12 to 63 fermions held together by a Coulomb-plus-linear potential

N identical fermions move in the three-dimensional continuum at zero total momentum, with H = Σpᵢ²/2m + Σv(rᵢⱼ) over all pairs and v(r) = r − 2/r. Units are ħ = m = 1. They have four spin states. Bound the bottom E of the spectrum when these hold 3 + 3 + 3 + 3, 4 + 4 + 3 + 3 or 16 + 16 + 16 + 15 particles.

Bounds are rounded outwards (lower ones down, upper ones up), with each boson energy in the summary rounded up. Gaps come from the printed numbers.

Pairs. At zero total momentum H is the sum over pairs of ap² + v with a = 2/N (Hall–Post), so an even pair is above that operator's lowest even level, and an odd pair above its lowest odd one. Even pairs outnumber odd ones by at most Σ(column − row) over the Young diagram whose columns are the spin populations.
Stars. H is also half the sum, over each choice of a central particle, of the others moving independently around it in ap² + v with a = 1/(N − 1) (Lévy-Leblond). They must fill its levels by Pauli's rule. Let Fₙ be the sum of the lowest n states; labels such as 1p count the levels within a partial wave. A spin state with n particles then contributes [(N − n)Fₙ + nFₙ₋₁]/2.
Upper bounds come from determinants of oscillator orbitals, the lowest being exp(−r²/2s), filled in the order x, y, z, xx, xy, xz, yy, …. With Q quanta, their internal kinetic energy is (Q + (3/2)(N − 1))/2s, and their potential energy is a sum of Talmi integrals Iₖ, the means of v in the densities r²ᵏ exp(−r²/2s). As v is concave in r², any tangent α + λr² lies above it, and that solvable problem bounds E from the same side (envelope theory).

N = 3 + 3 + 3 + 3. At a = 1/6 the even and odd levels are at least −5.754 and −0.755. The diagram gives 6, so at least 30 of the 66 pairs are odd, and E ≥ 36 × (−5.754) + 30 × (−0.755) ≥ −229.8. At a = 1/11 the lowest states are at or above −10.865 (1s) and −2.315 (1p ×3), so E ≥ 18 F₃ + 6 F₂ = 18 × (−15.495) + 6 × (−13.180) ≥ −358.0. The determinant has Q = 8 and ⟨H⟩ = 12.25/s + 30I₀ + 24I₁ + 12I₂. At s = 0.0699, I₀, I₁, … ≈ −5.614, −3.461, −2.544, so ⟨H⟩ ≈ 175.3 − 282.0 and E ≤ −106.7. The tangent at r = 0.674 has α ≈ −4.114 and λ ≈ 4.008, so E ≤ 66α + 24.5√(24λ) ≤ −31.2.

N = 4 + 4 + 3 + 3. At a = 1/7 the even and odd levels are at least −6.788 and −1.097. The diagram gives 1, so at least 45 of the 91 pairs are odd, and E ≥ 46 × (−6.788) + 45 × (−1.097) ≥ −361.7. At a = 1/13 the lowest states are at or above −12.885 (1s) and −2.878 (1p ×3), so E ≥ 10 F₄ + 15 F₃ + 3 F₂ = 10 × (−21.519) + 15 × (−18.641) + 3 × (−15.763) ≥ −542.1. The determinant has Q = 10 and ⟨H⟩ = 14.75/s + (147/4)I₀ + (77/2)I₁ + (63/4)I₂. At s = 0.0572, I₀, I₁, … ≈ −6.291, −3.939, −2.948, so ⟨H⟩ ≈ 257.9 − 429.3 and E ≤ −171.4. The tangent at r = 0.617 has α ≈ −4.554 and λ ≈ 5.068, so E ≤ 91α + 29.5√(28λ) ≤ −62.9.

N = 16 + 16 + 16 + 15. At a = 2/63 the even and odd levels are at least −31.46 and −7.72. The diagram gives −372, so on average at least 1162.5 of the 1953 pairs are odd, and E ≥ 790.5 × (−31.46) + 1162.5 × (−7.72) ≥ −33844. At a = 1/62 the lowest states are at or above −61.98 (1s), −15.42 (1p ×3), −15.41 (2s), −6.73 (1d ×5), −6.69 (2p ×3), −6.68 (3s) and −3.60 (1f ×7), so E ≥ 70.5 F₁₆ + 48 F₁₅ + 7.5 F₁₄ = 70.5 × (−191.25) + 48 × (−187.65) + 7.5 × (−184.05) ≥ −23871. The determinant has Q = 129 and ⟨H⟩ = 111/s + ⟨V⟩. At s = 0.0125, ⟨H⟩ ≈ 8880.0 − 16667.8 and E ≤ −7787. The tangent at r = 0.38 has α ≈ −7.7047 and λ ≈ 19.540, so E ≤ 1953α + 222√(126λ) ≤ −4031.

Summary. The first bound puts every pair in the even level. The gap is between the best lower bound and the upper one, relative to the trial state's kinetic energy.
N | no Pauli rule | parity | stars | upper bound | gap
3 + 3 + 3 + 3 | −379.8 | −229.8 | −358.0 | −106.7 | 70% (parity)
4 + 4 + 3 + 3 | −617.8 | −361.7 | −542.1 | −171.4 | 74% (parity)
16 + 16 + 16 + 15 | −61442 | −33844 | −23871 | −7787 | 181% (stars)
Subtracting the energy of a Gaussian state of as many bosons proves that antisymmetry costs at least −229.8 + 319.8 = 90.0 for N = 12, −361.7 + 521.3 = 159.6 for N = 14 and −23871 + 52126 = 28255 for N = 63.